Extending a lower bound as orbitals are added: 8 electrons in 6 orbitals of the acetaldehyde enolate with its C2–H6 bond stretched to 1.35 Å

The acetaldehyde enolate (C₂H₃O⁻, SMILES C=C[O-], with its heavy atoms numbered from the left), with its C2–H6 bond stretched from 1.14 to 1.35 Å. It lies in the xy plane. Bond lengths in Å: C2–O 1.26. We keep 8 electrons in 6 delocalized RHF/cc-pVDZ orbitals, named by their main parts, and freeze the other 16. Filled in the mean field: 1 = σ(C2–O), 2 = p(O) − σ(C2–H6), 3 = πz(C2–O), 4 = p(O) + σ(C2–H6). Empty: 5 = σ*(C2–H6), 6 = σ*(C2–O).

Let a_p and b_p remove an up and a down electron from orbital p, and E_pq = a_p†a_q + b_p†b_q. Then H = Σ h_pq E_pq + ½ Σ (pq|rs) (E_pq E_rs − δ_qr E_ps) is defined by these rounded integrals, with h_pq = h_qp and (pq|rs) = (qp|rs) = (rs|pq). Any others are set to zero. That can drop small repulsion integrals. With that and the rounding, this H is only a model of the active space. Energies are in millihartree.
h11 = −4878, h22 = −3215, h33 = −3857, h44 = −3519, h55 = −2552, h66 = −3264, h12 = −201, h14 = 153, h15 = 34, h16 = 433, h24 = −550, h25 = 307, h26 = 182, h45 = −440, h46 = −40, h56 = −208
(11|11) = 861, (11|22) = 470, (11|33) = 630, (11|44) = 554, (11|55) = 460, (11|66) = 741, (22|22) = 496, (22|33) = 383, (22|44) = 420, (22|55) = 512, (22|66) = 456, (33|33) = 653, (33|44) = 533, (33|55) = 350, (33|66) = 577, (44|44) = 550, (44|55) = 391, (44|66) = 515, (55|55) = 583, (55|66) = 461, (66|66) = 706
(12|12) = 51, (13|13) = 72, (14|14) = 47, (15|15) = 27, (16|16) = 164, (24|24) = 134, (25|25) = 115, (26|26) = 32, (34|34) = 24, (36|36) = 30, (45|45) = 67, (46|46) = 24, (56|56) = 32
(11|12) = 63, (11|14) = −39, (11|16) = −71, (11|24) = 121, (11|25) = −87, (11|26) = −35, (11|45) = 89, (11|56) = 48, (22|12) = −16, (22|15) = 19, (22|24) = −44, (22|25) = −33, (33|12) = 51, (33|14) = −28, (33|15) = −21, (33|16) = −115, (33|24) = 141, (33|25) = −31, (33|26) = −40, (33|45) = 97, (33|56) = 39, (44|12) = 25, (44|14) = −27, (44|15) = −19, (44|16) = −104, (44|24) = 104, (44|26) = −33, (44|45) = 70, (44|56) = 31, (55|12) = −37, (55|15) = 35, (55|16) = 56, (55|24) = −82, (55|25) = −48, (55|45) = −20, (66|12) = 58, (66|14) = −20, (66|16) = −46, (66|24) = 98, (66|25) = −93, (66|45) = 86, (66|56) = 22
(12|14) = 23, (12|15) = −21, (12|16) = −30, (12|24) = 48, (12|45) = 15, (13|36) = −21, (14|16) = 16, (14|45) = −15, (14|46) = −27, (14|56) = −20, (15|16) = 36, (15|24) = −20, (15|25) = −28, (16|24) = −72, (16|25) = −47, (16|26) = 41, (16|45) = −36, (16|56) = −26, (24|26) = −26, (24|45) = 73, (24|56) = 19, (25|26) = −16, (25|45) = −48, (26|56) = −21

We have numbered the empty orbitals roughly in order of falling occupation, from a preliminary diagonalization of the whole active space. We begin with orbitals 1 to 5, dropping every term of H that has another, and then bring back orbital 6. H, E₀, the operators and the sums over orbitals always refer to the orbitals kept so far.

E₀ is the lowest energy of this finite-basis H for 8 electrons with total spin 0. ⟨H⟩ is linear in the moments γ_pq = ⟨E_pq⟩ and Γ(pq|rs) = ⟨E_pq E_rs⟩ − δ_qr γ_ps, the spin-free one- and two-electron reduced density matrices (RDMs). As H is real, we can take the state to be real, with γ_pq = γ_qp and Γ(pq|rs) = Γ(rs|pq) = Γ(qp|sr). Minimizing ⟨H⟩ over all values of the moments that meet a chosen set of necessary conditions is a semidefinite program, and gives a lower bound (the variational 2-RDM method, or bootstrap).

Our operators are the excitations E_pq, the triplet excitations M_pq = √6 b_p†a_q, the singlet pairs S_pq = b_q a_p + b_p a_q, the triplet pairs T_pq = √6 a_q a_p, the hole pairs S† and T†, and c_p = √2 a_p and c†. The square roots only clear fractions. Averaging a state over all directions of its spin leaves γ and Γ unchanged, so we always do so, for trial states too. Then γ and Γ determine the averages of our operators' products. Normal ordering gives
⟨E_pq†E_rs⟩ = δ_pr γ_qs + Γ(qp|rs)
⟨M_pq†M_rs⟩ = 3δ_pr γ_qs − Γ(qp|rs) − 2Γ(qs|rp)
⟨S_pq†S_rs⟩ = Γ(pr|qs) + Γ(ps|qr)
For holes, add 2δ_pq w_rs + 2δ_rs w_pq − δ_ps w_rq − δ_rq w_ps to each Γ(pq|rs), where w = δ − γ.

The N-representability conditions that we impose are:
- Sum rules, two for the number of electrons and one for the total spin: Σ γ_pp = 8, Σ_r Γ(pq|rr) = 7γ_pq and Σ_r Γ(pr|rq) = −2γ_pq.
- Box bounds: 0 ≤ γ_pp ≤ 2, 0 ≤ Γ(pp|qq) ≤ 4, and any other γ is within ±1 and Γ within ±2.
- ⟨A†A⟩ ≥ 0 for each single operator A above.
- The square O†O has ⟨O†O⟩ ≥ 0 for every real combination O of the operators in a chosen basis, so that their moment matrix ⟨A†B⟩ is positive semidefinite. It has a block for each type of operator, and the constant 1 counts as type E. Complete blocks give the P (S, T), Q (S†, T†) and G (E, M) conditions. With only two holes, as at the start, Q alone would already be exact.

This H is small enough to diagonalize, so we do that first. To make a trial state, we take the main kets of the exact lowest state, and optimize and round their amplitudes. This trial state, which we don't normalize, gives an upper bound. In its kets, pq creates the singlet pair a_p†b_q† + a_q†b_p†, and pp creates a_p†b_p†.
ψ = 200|11 22 33 44⟩ − 17|11 33 44 55⟩ − 11|11 22 33 55⟩ − 9|11 24 33 55⟩ − 3|12 33 44 55⟩ + 2|11 25 33 44⟩ − 2|22 33 44 55⟩
Its energy is U ≈ −17093.214, and its correlation energy, counted from its first ket, is 19.2. The orbitals hold 2.00, 1.98, 2.00, 1.99 and 0.03 electrons. By the gap we mean U minus the lower bound, and by a gain or loss a rise or fall of the lower bound. We also solve with complete blocks beforehand, and use that bound and E₀ to judge our progress and decide when to stop.

We start with the operators that act only within orbitals {2, 5}:
Block E: 1, E22, E25, E52, E55
Block M: M22, M25, M52, M55
Block S: S22, S25, S55
Block S†: S22†, S25†, S55†
Block T: T25
Block T†: T25†
Block c: c2, c5
Block c†: c2†, c5†
The bound is then −24494.

At each step we look for single operators or small groups that would rule out the current minimizer, and shortlist them, mainly by cheap estimates that use ψ. We try each candidate by solving again, and keep the one that raises the bound most per operator. Those that we show or work through are picked afterwards: the winner, and a sample that favours large gains and violations. Choices are made before rounding, and ties or very near ties are broken arbitrarily. Gains, losses and computed bounds follow from the rounded gaps, so a very small gain or loss shows as zero. Moments, matrix entries, weights and other diagnostics are each rounded from unrounded values, so they can disagree in the last digits, or show as zero when small. Numbers are computed in floating point unless they are called proved. Proved bounds are rounded outwards, and the windows between them come from the printed numbers, as do percentages. By the minimizer we mean the optimal moments, taken near their analytic centre if they aren't unique.

In tables, O combines the new operators, and perhaps some already in the basis, so that its square has a negative average at the minimizer.

Steps 1 to 9, showing only what we keep:
step | gap | add | O | ⟨O†O⟩ | in ψ | gain
1 | 7401 | E42 | E42 − E55 | −4.0 | 0.02 | 1505
2 | 5896 | E45 | E42 + E45 | −4.4 | 0.02 | 1336
3 | 4560 | E12, E24 | E12 + E24 + 0.9 E42 | −11 | 0.1 | 1620
4 | 2940 | E15 | E15 − 0.7 E12 − 0.7 E25 | −5.6 | 0.01 | 786
5 | 2154 | E44 | E44 − 0.9 E12 − 0.9 E24 − 0.6 E22 | −6.8 | 0.68 | 382
6 | 1772 | E11 | E11 + 0.9 E12 + 0.9 E15 − 0.6 E22 | −6.5 | 0.68 | 464
7 | 1308 | E41 | E12 + E41 | −3.9 | 0.01 | 414
8 | 894 | E21 | E12 + E21 | −4.0 | 0.02 | 328
9 | 566 | E54 | E41 − E54 − 0.9 E45 | −5.4 | 1.8 | 202

The dual solution is a certificate: it writes ⟨H⟩ as the bound plus nonnegative terms, such as weighted squares. A term's slack is its value in ψ, so the slacks add up to the gap and show where the bound, or ψ, falls short. In a tight certificate, an operator's square can therefore have a large weight only if the operator nearly annihilates ψ. A certificate's split into squares isn't unique, so squares that we quote in different places can come from different splits.

Step 10. The gap is 364. We try 40 candidates, and show 7.
Slack in each block or other part of the certificate, leaving out any that rounds to zero: box bounds 339, single operators 2, E 22, S 1.
(a) The minimizer has Γ(34|34) = −2 (0.00 in ψ; coefficient 24 in ⟨H⟩, counting every term with this moment), γ33 = 2, γ44 = 1.95, Γ(33|44) = 3.90 and Γ(34|43) = −1.95. For O = M34 − M43,
⟨O†O⟩ = [3γ44 − 2Γ(33|44) − Γ(34|43)] + [3γ33 − 2Γ(33|44) − Γ(34|43)] + 6Γ(34|34) = 0.00 + 0.15 − 12.00 = −11.85, against less than 0.1 in ψ.
Adding M34 and M43 would constrain Γ(34|34), whose box-bound term has slack 48. They gain 48, though neither helps alone.
(b) The minimizer has Γ(14|14) = −2 (0.00 in ψ; coefficient 47 in ⟨H⟩) and Γ(13|13) = −2 (0.00 in ψ; coefficient 72 in ⟨H⟩). For A = S11†, B = S33† and C = S44†,
⟨A†A⟩ = 4 − 4γ11 + 2Γ(11|11) = 0
⟨A†B⟩ = 2Γ(13|13) = −4, ⟨B†B⟩ = 4 − 4γ33 + 2Γ(33|33) = 0
⟨A†C⟩ = 2Γ(14|14) = −4, ⟨B†C⟩ = 2Γ(34|34) = −4, ⟨C†C⟩ = 4 − 4γ44 + 2Γ(44|44) = 0
So O = A + B + C has ⟨O†O⟩ = −24, against less than 0.1 in ψ.
Adding S11†, S33† and S44† would constrain Γ(13|13), Γ(14|14), Γ(15|15) and Γ(34|34), whose box-bound terms have slack 144 + 94 + 53 + 48 = 339. They gain 347, and separately they gain 53, 0 and 8.
(c) The minimizer has Γ(14|14) = −2 (0.00 in ψ; coefficient 47 in ⟨H⟩), γ11 = 2.00 and Γ(14|41) = −1.94. For O = E14 + E41,
⟨O†O⟩ = [γ44 + Γ(14|41)] + [γ11 + Γ(14|41)] + 2Γ(14|14) = 0.01 + 0.06 − 4.00 = −3.93, against 0.01 in ψ.
Adding E14 would constrain Γ(14|14), whose box-bound term has slack 94. It gains 103.
Gains from other candidates: E13 and E31 → 144; M13 and M31 → 144; S11 → 51; S44 → 6.
We keep S11†, S33† and S44†. Since S44† puts an electron into the nearly full p(O) + σ(C2–H6), it nearly annihilates ψ, and its square averages to only 0.012 there. The new certificate has S44† in the square of S44† + 0.51 S22† + 0.29 S11† + 0.18 S55† + …, with weight 41, and its cross terms with S44† supply all of the coefficient 47 of Γ(14|14) in ⟨H⟩.

Steps 11 to 13, showing only what we keep:
step | gap | add | O | ⟨O†O⟩ | in ψ | gain
11 | 16.86 | E14 | E14 − 0.9 E45 | −0.40 | 0.009 | 7.59
12 | 9.27 | S24† | S24† + 0.7 S44† | −0.068 | 0.0002 | 4.68
13 | 4.59 | S12† | S12† − 0.7 S22† − 0.1 S55† | −0.046 | 0.0026 | 2.43

With 16 operators added, the gap is 2.160. We stop here to keep the program small. We try removing each operator in turn, and drop 10 that add little. We keep these, with a gap of 2.160:
Block E: all but E13, E23, E31, E32, E33, E34, E35, E43, E51 and E53
Block M: M25, M52, M55
Block S†: S11†, S12†, S22†, S24†, S25†, S33†, S44†, S55†

The sum-of-squares certificate for the conditions that we chose, rounded to rational numbers and verified in exact arithmetic, proves E₀ ≥ −17095.374.

With the trial state, we have proved −17095.374 ≤ E₀ ≤ −17093.213, a window of 2.161, or 11% of ψ's correlation energy. Our earlier diagonalization gave E₀ ≈ −17093.302, so the lower bound is off by 2.072 and the upper by 0.089.

Now bring back orbital 6, σ*(C2–O). That can lower E₀, so the last lower bound need not hold.

As before, we first diagonalize H, solve with complete blocks, and make a trial state:
ψ = 500|11 22 33 44⟩ − 41|11 33 44 55⟩ − 28|22 33 44 66⟩ − 27|11 22 33 55⟩ − 23|11 24 33 55⟩ + 21|11 22 33 46⟩ + 9|12 33 44 66⟩ + 9|16 22 33 44⟩ + 9|16 22 33 45⟩ + 9|16 25 33 44⟩ − 8|11 22 44 66⟩ − 7|11 33 44 66⟩ − 7|12 33 44 55⟩ − 7|22 33 44 56⟩ − 5|11 22 33 66⟩ + 5|11 25 33 44⟩ + 5|11 26 33 44⟩ + 5|11 33 44 56⟩ − 5|22 33 44 55⟩ − 4|11 22 33 45⟩ − 3|15 22 33 44⟩ + 3|33 44 55 66⟩ − 2|11 33 46 55⟩ + 2|16 22 33 55⟩ + 2|22 33 55 66⟩ + |11 24 33 66⟩ + |15 33 44 66⟩ − |16 24 33 55⟩ + |24 33 55 66⟩ − |25 33 44 66⟩
Its energy is U ≈ −17115.506, and its correlation energy, counted from its first ket, is 42. The orbitals hold 1.99, 1.98, 2.00, 1.99, 0.03 and 0.02 electrons, each rounded separately.

With the basis that we have, the bound is −23996.

No operator in the basis acts on the new orbital yet. So for as long as box bounds account for over 30% of the gap, we try whole classes of operators that do, and keep the class that gains most per operator if it closes at least a fifth of the gap. The gap is 6880.
Slack by part: box bounds 6855, single operators 12, E 9, S† 4.
Terms with most slack, taking at most one from each block: 238(2 + Γ(16|55)) has 477; 164(2 + Γ(16|16)) has 310; 144(2 − Γ(16|42)) has 288.
The off-diagonal moments that lower the minimizer's energy most, relative to ψ, are Γ(24|33) = −2.00 (0.02 in ψ; coefficient 282 in ⟨H⟩), Γ(16|33) = 2 (0.07 in ψ; coefficient −230 in ⟨H⟩) and Γ(16|44) = 2 (0.07 in ψ; coefficient −208 in ⟨H⟩).
add | gain
E16, E26, E36, E46, E56 | 4539
E16, E26, E36, E46, E56, E61, E62, E63, E64, E65, E66 | 6756
E61, E62, E63, E64, E65 | 4057
M16, M26, M36, M46, M56 | 968
M16, M26, M36, M46, M56, M61, M62, M63, M64, M65, M66 | 2398
M61, M62, M63, M64, M65 | 603
S16, S26, S36, S46, S56, S66 | 459
S16†, S26†, S36†, S46†, S56†, S66† | 2376
T16, T26, T36, T46, T56 | 169
T16†, T26†, T36†, T46†, T56† | 132
We keep E16, E26, E36, E46 and E56.

The gap is 2341.
Slack by part: box bounds 2312, single operators 2, E 22, S† 5.
Off the diagonal, the energy is lowered most by Γ(24|33) = −2 (0.02 in ψ; coefficient 282 in ⟨H⟩), Γ(16|33) = 2 (0.07 in ψ; coefficient −230 in ⟨H⟩) and Γ(33|45) = −2 (−0.02 in ψ; coefficient 194 in ⟨H⟩).
add | gain
E61, E62, E63, E64, E65 | 1026
E61, E62, E63, E64, E65, E66 | 2217
M16, M26, M36, M46, M56 | 606
M16, M26, M36, M46, M56, M61, M62, M63, M64, M65, M66 | 2062
M61, M62, M63, M64, M65 | 307
S16, S26, S36, S46, S56, S66 | 1100
S16†, S26†, S36†, S46†, S56†, S66† | 1967
T16, T26, T36, T46, T56 | 584
T16†, T26†, T36†, T46†, T56† | 313
We keep E61, E62, E63, E64, E65 and E66.

The gap is 123.5.
Terms with most slack: 42(2 − Γ(13|63)) has 84; the square of E16 + 0.54 E15 + 0.42 E55 − 1.06 + … with weight 328 has 17.
Off the diagonal, the energy is lowered most by Γ(13|63) = 2 (0.00 in ψ; coefficient −42 in ⟨H⟩), Γ(16|16) = −0.28 (−0.11 in ψ; coefficient 164 in ⟨H⟩), Γ(15|16) = −0.24 (−0.03 in ψ; coefficient 72 in ⟨H⟩) and Γ(11|24) = −0.03 (0.02 in ψ; coefficient 242 in ⟨H⟩).
add | gain
M16, M26, M36, M46, M56 | 1.8
M16, M26, M36, M46, M56, M61, M62, M63, M64, M65, M66 | 12.6
M61, M62, M63, M64, M65 | 0.0
S16, S26, S36, S46, S56, S66 | 0.4
S16†, S26†, S36†, S46†, S56†, S66† | 107.4
T16, T26, T36, T46, T56 | 0.0
T16†, T26†, T36†, T46†, T56† | 0.6
We keep S16†, S26†, S36†, S46†, S56† and S66†.

If a square averages to −v at the minimizer, forcing it up to zero should raise the bound by about kv²/2, where k is its stiffness. A new operator often gains more than that, since it allows other squares too. One extra solve gives the stiffness of every square: 1/k = gᵀ(∇²Φ)⁻¹g, where g is the gradient of that average with respect to the independent moments, and Φ = −μ Σ log det is the interior-point solver's barrier, summed over the blocks and scalar inequalities, at the central path's point with μ = gap/200. These estimates can be a poor guide, so we leave them out at steps where box bounds account for much of the gap, and out of a step's table, or its set of worked examples, if that has an estimate far above the gap.

Step 1. The gap is 16.07. We try 26 candidates, and show 6.
Slack by part: single operators 2.5, E 8.4, S† 5.2.
Terms with most slack: the square of E16 + 0.55 E55 + 0.38 E22 − 1.35 + … with weight 317 has 3.1; the square of S26† + 0.94 S11† − 0.85 S46† − 0.64 S16† + … with weight 35 has 2.2; the square of S15† with weight 175 has 1.6.
Off the diagonal, the energy is lowered most by Γ(11|24) = −0.008 (0.022 in ψ; coefficient 242 in ⟨H⟩), Γ(16|16) = −0.15 (−0.11 in ψ; coefficient 164 in ⟨H⟩), γ25 = 0.009 (0.019 in ψ; coefficient 614 in ⟨H⟩) and Γ(24|33) = 0.001 (0.020 in ψ; coefficient 282 in ⟨H⟩).
add | lowest eigenvector of the enlarged matrix | eigenvalue −v | eigenvector's square in ψ | k | kv²/2 | gain
E31, E32, E34 | 0.7 E32 − 0.7 E34 − 0.3 E31 + … | −0.027 | 0.0005 | 610 | 0.22 | 0.70
E51 | 0.5 E25 − 0.4 E16 − 0.4 E26 − 0.07 E51 + … | −0.010 | 0.0071 | 26000 | 1.3 | 2.56
M24, M33, M42 | 0.7 M33 + 0.5 M42 + 0.5 M24 + 0.09 M55 + … | −0.062 | 0.0057 | 110 | 0.21 | 0.53
S14† | 0.7 S14† + 0.5 S12† − 0.3 S11† + 0.3 S22† + … | −0.032 | 0.0033 | 4.9 | <0.01 | 2.11
S15† | 0.8 S15† − 0.4 S11† + 0.3 S25† + 0.3 S26† + … | −0.024 | 0.0065 | 120 | 0.03 | 2.08
T25†, T45† | 0.7 T25† − 0.7 T45† | −0.032 | 0.0046 | 840 | 0.43 | 1.21
We keep E51, which moves an electron from σ(C2–O) to σ*(C2–H6).

Step 2. The gap is 13.51. We try 26 candidates, and show 12.
(a) The minimizer has Γ(23|34) = 0.021 (−0.010 in ψ; coefficient 0 in ⟨H⟩), γ22 = 1.974, γ33 = 1.998, γ44 = 1.976, Γ(22|44) = 3.908, Γ(24|24) = 0.018, Γ(24|33) = 0.001, Γ(24|42) = −1.95 and Γ(33|33) = 1.998. For O = M33 + 0.7 M24 + 0.7 M42,
⟨O†O⟩ = [3γ33 − 3Γ(33|33)] + 0.49[3γ44 − 2Γ(22|44) − Γ(24|42)] + 0.49[3γ22 − 2Γ(22|44) − Γ(24|42)] − 2.8[2Γ(23|34) + Γ(24|33)] − 2.94Γ(24|24) = 0.000 + 0.030 + 0.027 − 0.120 − 0.053 = −0.116, against 0.014 in ψ.
Adding M24, M33 and M42 would give the enlarged matrix the lowest eigenvalue −0.061, whose eigenvector's square has stiffness 110, which suggests a gain of 0.20. They gain 0.45, and separately they gain 0.00, 0.01 and 0.00.
(b) The minimizer has Γ(13|36) = −0.019 (−0.033 in ψ; coefficient −42 in ⟨H⟩). For A = S13† and B = S36†,
⟨A†A⟩ = 2 − γ11 − γ33 + Γ(11|33) + Γ(13|31) = 0
⟨A†B⟩ = −γ16 + Γ(13|36) + Γ(16|33) = 0.016, ⟨B†B⟩ = 2 − γ33 − γ66 + Γ(33|66) + Γ(36|63) = 0.002
So O = A − 0.9B has ⟨O†O⟩ = −0.027, against 0 in ψ.
Adding S13† would give eigenvalue −0.015 and stiffness 2700, so we expect 0.30. It gains 0.42.
Gains from other candidates: E31 → 0.43; E35 → 0.01; M15 → 0.02; M45 → 0.01; M54 → 0.00; S14† → 2.22; S34† → 0.02; S35† → 0.01; S45† → 0.86; T23† and T34† → 0.79.
We keep S14†, which puts a singlet pair into σ(C2–O) and p(O) + σ(C2–H6). To see why S14† and S56† go together, note that S14†|16 22 33 45⟩ = S56†|11 22 33 44⟩. These kets have amplitudes 9 and 500 in ψ, so they cancel in S14† − 0.018 S56†. Its square averages to 0.000079 in ψ, against 0.00071 for S14† alone. The new certificate has S14† in the square of S14† + 0.24 S12† − 0.12 S46† − 0.024 S56† + …, with weight 227, and its cross terms with S14† supply −56 of the coefficient −208 of Γ(16|44) in ⟨H⟩.

Step 3. The gap is 11.29. We try 24 candidates, and show 9.
Terms with most slack: the square of E56 − 0.54 E16 − 0.3 E26 − 0.25 E66 + … with weight 130 has 1.7; the square of S15† with weight 115 has 1.1.
Off the diagonal, the energy is lowered most by Γ(24|33) = −0.009 (0.020 in ψ; coefficient 282 in ⟨H⟩), Γ(16|16) = −0.15 (−0.11 in ψ; coefficient 164 in ⟨H⟩), Γ(11|24) = −0.003 (0.022 in ψ; coefficient 242 in ⟨H⟩) and Γ(45|45) = −0.16 (−0.11 in ψ; coefficient 67 in ⟨H⟩).
add | eigenvector | −v | in ψ | k | kv²/2 | gain
E31 | 0.7 E36 − 0.7 E31 + … | −0.011 | 0.0005 | 4000 | 0.24 | 0.37
E35 | 0.8 E36 + 0.6 E35 + … | −0.0058 | 0.00014 | 540 | 0.01 | 0.02
M16, M56 | 0.7 M56 + 0.5 M25 − 0.4 M16 + 0.3 M55 + … | −0.031 | 0.020 | 540 | 0.26 | 0.66
M24, M33, M42 | 0.7 M33 + 0.5 M42 + 0.5 M24 − 0.09 M25 + … | −0.064 | 0.0069 | 120 | 0.25 | 0.45
M33 | 0.9 M33 − 0.5 M25 − 0.1 M55 + 0.04 M52 | −0.0035 | 0.0041 | 1200 | 0.01 | 0.02
M56 | 0.8 M56 + 0.5 M25 + 0.3 M55 − 0.06 M52 | −0.019 | 0.020 | 510 | 0.09 | 0.34
S13† | 0.8 S13† − 0.7 S36† | −0.010 | 0 | 4000 | 0.20 | 0.34
S15† | 0.7 S15† − 0.4 S11† + 0.3 S26† + 0.3 S25† + … | −0.022 | 0.0048 | 160 | 0.04 | 1.49
S45† | 0.6 S45† + 0.5 S44† − 0.4 S14† + 0.3 S24† + … | −0.019 | 0.0007 | 49 | 0.01 | 0.93
We keep S15†, which puts a singlet pair into σ(C2–O) and σ*(C2–H6). Since S15† puts an electron into the nearly full σ(C2–O), it nearly annihilates ψ, and its square averages to only 0.0092 there. The new certificate has S15† in the square of S15† + 0.28 S25† + 0.26 S26† + 0.17 S14† + …, with weight 135, and its cross terms with S15† supply 45 of the coefficient 178 of Γ(11|45) in ⟨H⟩.

Step 4. The gap is 9.80. We try 19 candidates, and show 8.
Slack by part: single operators 1.0, E 5.4, S† 3.4.
add | eigenvector | −v | in ψ | k | kv²/2 | gain
E31 | 0.7 E36 − 0.7 E31 + … | −0.0094 | 0.00057 | 3600 | 0.16 | 0.22
E32, E34 | 0.7 E34 − 0.7 E32 + 0.1 E36 + … | −0.028 | 0.0005 | 1100 | 0.43 | 0.71
M24, M33, M42 | 0.7 M33 + 0.5 M42 + 0.5 M24 − 0.07 M55 + … | −0.077 | 0.0075 | 130 | 0.39 | 0.66
M33 | 0.9 M33 − 0.3 M25 − 0.1 M55 + 0.03 M52 | −0.0016 | 0.0021 | 2200 | <0.01 | 0.00
S23†, S34† | 0.7 S34† − 0.7 S23† + 0.1 S36† | −0.023 | 0 | 1100 | 0.29 | 0.47
S35† | 0.8 S35† + 0.6 S36† | −0.0037 | 0.00032 | 630 | <0.01 | 0.01
S45† | 0.7 S45† + 0.5 S44† − 0.3 S14† + 0.3 S24† + … | −0.017 | 0.0005 | 32 | <0.01 | 0.85
T25†, T45† | 0.7 T25† − 0.7 T45† | −0.043 | 0.0048 | 1100 | 1.0 | 1.91
We keep T25† and T45†.

Step 5. The gap is 7.89. We try 29 candidates, and show 10.
Off the diagonal, the energy is lowered most by Γ(16|16) = −0.140 (−0.111 in ψ; coefficient 164 in ⟨H⟩), γ25 = 0.014 (0.019 in ψ; coefficient 614 in ⟨H⟩) and γ26 = 0.013 (0.019 in ψ; coefficient 364 in ⟨H⟩).
add | eigenvector | −v | in ψ | k | kv²/2 | gain
E31 | 0.7 E36 − 0.7 E31 + … | −0.010 | 0.0005 | 4300 | 0.22 | 0.25
E32 | 0.9 E36 − 0.4 E32 + 0.03 E63 | −0.00065 | 0.00052 | 7500 | <0.01 | 0.01
M24, M33, M42 | 0.7 M33 − 0.5 M42 − 0.5 M24 − 0.1 M55 + … | −0.027 | 0.0052 | 590 | 0.22 | 0.32
M54 | 0.9 M25 + 0.3 M55 − 0.08 M52 + 0.05 M54 | −0.0029 | 0.0026 | 2500 | 0.01 | 0.01
M56 | 0.7 M56 + 0.6 M25 + 0.4 M55 − 0.06 M52 | −0.013 | 0.017 | 420 | 0.04 | 0.07
S13† | 0.7 S13† − 0.7 S36† | −0.0090 | 0 | 4200 | 0.17 | 0.25
S13†, S23†, S34† | 0.7 S23† + 0.5 S13† + 0.5 S34† − 0.3 S36† | −0.017 | 0 | 840 | 0.12 | 0.73
S45† | 0.6 S45† + 0.6 S44† + 0.4 S24† − 0.3 S14† + … | −0.015 | 0.0006 | 52 | 0.01 | 0.55
T12† | 0.9 T25† − 0.5 T45† − 0.2 T12† | −0.00065 | 0.0030 | 26000 | 0.01 | 0.02
T56† | T45† − 0.2 T25† − 0.04 T56† | −0.0052 | 0.00088 | 10000 | 0.14 | 0.20
We keep S45†, which puts a singlet pair into p(O) + σ(C2–H6) and σ*(C2–H6). Note that S45†|11 22 33 46⟩ = −S56†|11 22 33 44⟩. These kets have amplitudes 21 and 500 in ψ, so they cancel in S45† + 0.042 S56†. Its square averages to 0.0030 in ψ, against 0.0064 for S45† alone. The new certificate has S45† in the square of S24† − 0.72 S14† + 0.44 S45† + 0.21 S44† + …, with weight 86, and its cross terms with S45† supply 75 of the coefficient 146 of Γ(24|45) in ⟨H⟩.

Step 6. The gap is 7.34. We try 29 candidates, and show 5.
Slack by part: single operators 0.5, E 4.4, S† 2.0, T† 0.4.
Terms with most slack: the square of E55 − 0.95 E12 + 0.64 E14 − 2.81 + … with weight 110 has 1.5; the square of S15† + 0.33 S25† + 0.32 S26† + 0.25 S46† + … with weight 135 has 1.0.
Gains from some candidates: E31 → 0.27; S13†, S23† and S34† → 0.82; T15† → 0.04; T26† → 0.12; T56† → 0.17.
A larger group can help where its members can't. So when progress is slow, we may also add many of a block's operators at once, and repeatedly drop those that the certificate needs least. Of the groups along the way that are small enough for one step (never over 14) and keep over 15% of the gain that the pruning starts with, we take the one that gains most per operator. Blocks that are hardly violated or lack fewer than four operators are left out. A dash means that the operators added gain too little to be worth pruning, or that pruning left no such group.
block | lowest eigenvalue if complete | missing operators | gain from all | group left by pruning | its gain | per operator
E | −0.019 | 9 | 0.62 | – | – | –
M | −0.064 | 33 | 4.42 | M11, M12, M21, M22, M24, M36, M42, M63, M64, M66 | 2.62 | 0.26
S | −0.026 | 21 | 1.04 | S11, S12, S22, S24, S26, S33, S44, S46, S55, S66 | 0.78 | 0.078
S† | −0.023 | 4 | 0.86 | S23†, S34† | 0.55 | 0.28
T | −0.0013 | 15 | 0.01 | – | – | –
T† | −0.011 | 13 | 3.07 | T15†, T16†, T26†, T46† | 1.62 | 0.41
We keep T15†, T16†, T26† and T46†.

Steps 7 and 8, showing only what we keep:
step | gap | add | O | ⟨O†O⟩ | in ψ | gain
7 | 5.72 | T12†, T14†, T56† | T14† + 0.9 T12† + 0.03 T56† | −0.020 | 0.0005 | 0.85
8 | 4.87 | E31 | E31 − E36 | −0.025 | 0.0010 | 0.39

With 31 operators added, the gap is 4.48. We stop here to keep the program small. We try removing each operator in turn, and drop E14, M25, M52, M55 and S36†, which add little. The gap is then 4.53.

The sum-of-squares certificate for the conditions that we chose, rounded to rational numbers and verified in exact arithmetic, proves E₀ ≥ −17120.04. These are some of its main squares:
weight | operator | slack
561 | E16 + 0.27 E55 − 0.23 E45 − 0.72 + … | 0.30
247 | E25 − 0.56 E45 − 0.22 E15 + 0.29 + … | 0.12
233 | E55 + 0.76 E22 + 0.67 E44 − 3.94 + … | 0.36
222 | S11† + 0.08 S33† + 0.07 S66† + 0.06 S22† + … | 0.24
182 | S24† − 0.21 S22† + 0.2 S45† + 0.15 S44† + … | 0.05
Note that S11†|22 33 44 66⟩ = S66†|11 22 33 44⟩. These kets have amplitudes −28 and 500 in ψ, so they cancel in S11† + 0.056 S66†. Its square averages to 0.0020 in ψ, against 0.014 for S11† alone.

With the trial state, we have proved −17120.04 ≤ E₀ ≤ −17115.50, a window of 4.54, or 11% of ψ's correlation energy. Our earlier diagonalization gave E₀ ≈ −17115.65, so the lower bound is off by 4.39 and the upper by 0.15.

Here is a summary, with the gaps that complete blocks would leave, alone and with the T1 and T2 conditions (⟨O†O + OO†⟩ ≥ 0 for every cubic O):
orbitals | operators kept | gap | with P, Q and G | with T1 and T2 too
5 | 27 | 2.160 | 0.089 | 0.089
6 | 53 | 4.53 | 1.023 | 0.156